Onsager's bound for 24 line charges in an anisotropic harmonic trap

24 classical line charges (or point vortices) move in a plane, each of charge q = 1. A pair at distance r has the energy −qq′ ln r, and the trap gives each particle (x² + 2y²)/2. Enclose the lowest energy E₀.

Bounds are rounded outwards (lower ones down, upper ones up). Gaps come from the printed bounds.

Onsager's idea is to smear each charge over a disc of radius a. By Newton's theorem that can only lower the repulsions, and it adds the self-energy q²(1/8 − ½ ln a). The result is a charged fluid, whose energy is convex in its density, so it can't lie below the fluid's equilibrium.

The fluid. A uniform ellipse with charge Q = 24 and semi-axes X, Y has the inner field 2Q(x/X, y/Y)/(X + Y). To cancel the trap it needs X(X + Y) = 48 and Y(X + Y) = 24. So (X + Y)² = 72, X = 5.6569 and Y = 2.8284. Its energy is Q²[3/8 − ½ ln((X + Y)/2)] = 576[3/8 − ¼ ln(18)] = −200.214.

Smearing also raises a particle's trap energy by (3/8)qa². The two costs are least at a² = (2/3)q, when the disc has the fluid's density, and then total q²(3/8 − ½ ln a). So a = 0.8165, and with the unrounded a each particle costs 0.47637. Subtracting 11.433 gives E₀ ≥ −211.647.

The best of 300 numerical descents gives −211.647 ≤ E₀ ≤ −211.495. Smearing adds 4.000 to each of its second moments Σqx², which the table compares with the fluid's.
axis | fluid's edge | farthest particle | fluid's moment | crystal's | smeared crystal's
x | 5.66 | 4.91 | 192.0 | 187.7 | 191.7
y | 2.83 | 2.13 | 48.00 | 44.13 | 48.13

Overlapping discs account for 13.0% of the gap (uncertified, from unrounded values): 42 pairs within 1.63, the closest at 1.36. The rest is the smeared crystal's energy above the fluid's. Relative to Σq² = 24, the gap is 0.63%. Other shapes, each at its best size, do no better:
smearing | lower bound | gap
hollow rings | −212.81 | 5.5%
Gaussian clouds | −212.110 | 2.6%